A sum of squares for the Ising model in a tilted field on an open chain of four sites

Each site has a spin ½ with Pauli matrices X, Y, Z, and a string is a product of these. Enclose the lowest eigenvalue E₀ of
  (a) H = −Z₁Z₂ + Z₂Z₃ − Z₃Z₄ − 2X₁ − 2X₂ − 2X₃ − 2X₄ − Z₁ − Z₂ − Z₃ − Z₄
  (b) H = 3Z₁Z₂ + 2Z₂Z₃ + 3Z₃Z₄ − 5X₁ − 2X₂ − 2X₃ − 5X₄ − Z₁ − Z₂ − Z₃ − Z₄
  (c) H = −2Z₁Z₂ − 2Z₂Z₃ − 2Z₃Z₄ − X₁ − X₂ − X₃ − X₄ − 2Z₁ − 2Z₂ − 2Z₃ − 2Z₄

Bounds are rounded outwards (lower ones down, upper ones up). Unless stated otherwise, percentages come from the rounded numbers as printed.

(a) Giving each term its own lowest eigenvalue, E₀ ≥ −15. The aim is to write the energy as a constant plus squares A†A, whose means cannot be negative. H is unchanged by the site permutation (1 4)(2 3). Average the ground state over the group that this generates, and write ≃ between operators that then have equal means. Then H ≃ −2Z₁Z₂ + Z₂Z₃ − 4X₁ − 4X₂ − 2Z₁ − 2Z₂. In A†A, two strings with real coefficients leave a cross term only if they commute, and a relative factor i reverses that. Take
  A₁ = 3 − Z₃Z₄ − 2X₄ − Z₄
    A₁² = 15 − 6Z₃Z₄ − 12X₄ − 6Z₄ + 2Z₃ ≃ 15 − 6Z₁Z₂ − 12X₁ − 6Z₁ + 2Z₂
  A₂ = 4 + Z₂Z₃ − 4X₃ − 2Z₃
    A₂² = 37 + 8Z₂Z₃ − 32X₃ − 16Z₃ − 4Z₂ ≃ 37 + 8Z₂Z₃ − 32X₂ − 20Z₂
Let W = 8A₁² + 3A₂², and compare it with the energy term by term:
operator | coefficient in W | in 24H
Z₁Z₂ | 8·(−6) = −48 | −48
Z₂Z₃ | 3·8 = 24 | 24
X₁ | 8·(−12) = −96 | −96
X₂ | 3·(−32) = −96 | −96
Z₁ | 8·(−6) = −48 | −48
Z₂ | 8·2 + 3·(−20) = −44 | −48
1 | 8·15 + 3·37 = 231 | 0
So 24H ≃ W − 231 − 4Z₂. As ⟨W⟩ ≥ 0 and no string's mean exceeds 1 in size, E₀ ≥ (−231 − 4)/24 = −235/24 ≥ −9.7917.

For an upper bound, take these blocks side by side (unnormalized, with Z = 1 on ↑):
  7|↑↑⟩ + 4|↑↓⟩ + 3|↓↑⟩ + 3|↓↓⟩ on sites 1 and 2, with ⟨X₁⟩ = 66/83, ⟨Z₁⟩ = 47/83, ⟨X₂⟩ = 74/83, ⟨Z₂⟩ = ⟨Z₁Z₂⟩ = 33/83
  6|↑↑⟩ + 3|↑↓⟩ + 3|↓↑⟩ + 2|↓↓⟩ on sites 3 and 4, with ⟨X₃⟩ = ⟨X₄⟩ = 24/29, ⟨Z₃⟩ = ⟨Z₄⟩ = 16/29, ⟨Z₃Z₄⟩ = 11/29
A term's mean is the product of its parts' means in the blocks. This gives ⟨H⟩ = −33/83 + (33/83)·(16/29) − 11/29 − 2·(66/83) − 2·(74/83) − 2·(24/29) − 2·(24/29) − 47/83 − 33/83 − 16/29 − 16/29 ≤ −9.3086.

Hence −9.7917 ≤ E₀ ≤ −9.3086, a gap of 5.2% of the trial energy's depth below the spectrum's mean (at 0). Numerically (uncertified) E₀ ≈ −9.4034, so the lower bound has 80% of the slack. Of the unrounded lower bound's slack in the ground state, in shares rounded to add up, the squares in turn hold 44%, 31%, and the leftover terms 25%.

(b) Term by term, E₀ ≥ −26. Average as before. Then H ≃ 6Z₁Z₂ + 2Z₂Z₃ − 10X₁ − 4X₂ − 2Z₁ − 2Z₂. Take
  A₁ = 6 − 6X₂ − iY₂ + 3iY₂Z₃
    A₁†A₁ = 82 − 72X₂ − 12Z₂ + 36Z₂Z₃ − 6Z₃ ≃ 82 − 72X₂ − 18Z₂ + 36Z₂Z₃
  A₂ = 3 + 6Z₁Z₂ − Z₂ − 5iY₁Z₂
    A₂†A₂ = 71 + 36Z₁Z₂ − 6Z₂ − 12Z₁ − 60X₁
Let W = A₁†A₁ + 3A₂†A₂:
operator | in W | in 18H
Z₁Z₂ | 3·36 = 108 | 108
Z₂Z₃ | 36 | 36
X₁ | 3·(−60) = −180 | −180
X₂ | −72 | −72
Z₁ | 3·(−12) = −36 | −36
Z₂ | −18 + 3·(−6) = −36 | −36
1 | 82 + 3·71 = 295 | 0
So 18H ≃ W − 295. As ⟨W⟩ ≥ 0, E₀ ≥ −295/18 ≥ −16.3889.

For an upper bound, start from the state with X₁ = X₂ = X₃ = X₄ = 1. With c = cos θ and s = sin θ, U = exp(iθG/2) has U†PU = cP + i·sPG if P anticommutes with G. Apply U in turn for
  G = Y₃Z₄, c₁ = 12/13, s₁ = −5/13
  G = Z₁Y₂, c₂ = 12/13, s₂ = −5/13
  G = Y₂Z₃, c₃ = 12/13, s₃ = −5/13
Only products of the fixed strings have nonzero means in the starting state, so ⟨Z₁Z₂⟩ = s₂c₃ = −60/169, ⟨Z₂Z₃⟩ = c₂s₃ = −60/169, ⟨Z₃Z₄⟩ = s₁ = −5/13, ⟨X₁⟩ = c₂ = 12/13, ⟨X₂⟩ = c₂c₃ = 144/169, ⟨X₃⟩ = c₁c₃ = 144/169, ⟨X₄⟩ = c₁ = 12/13, ⟨Z₁⟩ = ⟨Z₂⟩ = ⟨Z₃⟩ = ⟨Z₄⟩ = 0. This gives ⟨H⟩ = 3·(−60/169) + 2·(−60/169) + 3·(−5/13) − 5·(12/13) − 2·(144/169) − 2·(144/169) − 5·(12/13) = −2631/169 ≤ −15.5680.

Hence −16.3889 ≤ E₀ ≤ −15.5680, a gap of 5.3% of the trial energy's depth below the spectrum's mean (at 0). Numerically E₀ ≈ −15.9440, so the lower bound has 54% of the slack. The squares hold 70%, 30%.

(c) Term by term, E₀ ≥ −18. Average as before. Then H ≃ −4Z₁Z₂ − 2Z₂Z₃ − 2X₁ − 2X₂ − 4Z₁ − 4Z₂. Take
  A₁ = 3 − 3Z₃ + iY₃
    A₁†A₁ = 19 − 18Z₃ − 6X₃ ≃ 19 − 18Z₂ − 6X₂
  A₂ = 2 − 4Z₃Z₄ + 2Z₃ + iZ₃Y₄
    A₂†A₂ = 25 − 16Z₃Z₄ + 8Z₃ − 16Z₄ − 8X₄ ≃ 25 − 16Z₁Z₂ + 8Z₂ − 16Z₁ − 8X₁
Let W = 4A₁†A₁ + 3A₂†A₂:
operator | in W | in 12H
Z₁Z₂ | 3·(−16) = −48 | −48
Z₂Z₃ | 0 | −24
X₁ | 3·(−8) = −24 | −24
X₂ | 4·(−6) = −24 | −24
Z₁ | 3·(−16) = −48 | −48
Z₂ | 4·(−18) + 3·8 = −48 | −48
1 | 4·19 + 3·25 = 151 | 0
So 12H ≃ W − 151 − 24Z₂Z₃. Thus E₀ ≥ (−151 − 24)/12 = −175/12 ≥ −14.5834.

For an upper bound, take these blocks side by side:
  7|↑↑⟩ + |↑↓⟩ + |↓↑⟩ on sites 1 and 2, with ⟨X₁⟩ = ⟨X₂⟩ = 14/51, ⟨Z₁⟩ = ⟨Z₂⟩ = 49/51, ⟨Z₁Z₂⟩ = 47/51
  7|↑↑⟩ + |↑↓⟩ + |↓↑⟩ on sites 3 and 4, with ⟨X₃⟩ = ⟨X₄⟩ = 14/51, ⟨Z₃⟩ = ⟨Z₄⟩ = 49/51, ⟨Z₃Z₄⟩ = 47/51
This gives ⟨H⟩ = −2·(47/51) − 2·(49/51)·(49/51) − 2·(47/51) − 14/51 − 14/51 − 14/51 − 14/51 − 2·(49/51) − 2·(49/51) − 2·(49/51) − 2·(49/51) ≤ −14.3168.

Hence −14.5834 ≤ E₀ ≤ −14.3168, a gap of 1.9% of the trial energy's depth below the spectrum's mean (at 0). Numerically E₀ ≈ −14.4151, so the lower bound has 63% of the slack. The squares hold 49%, 17%, and the leftover terms 34%.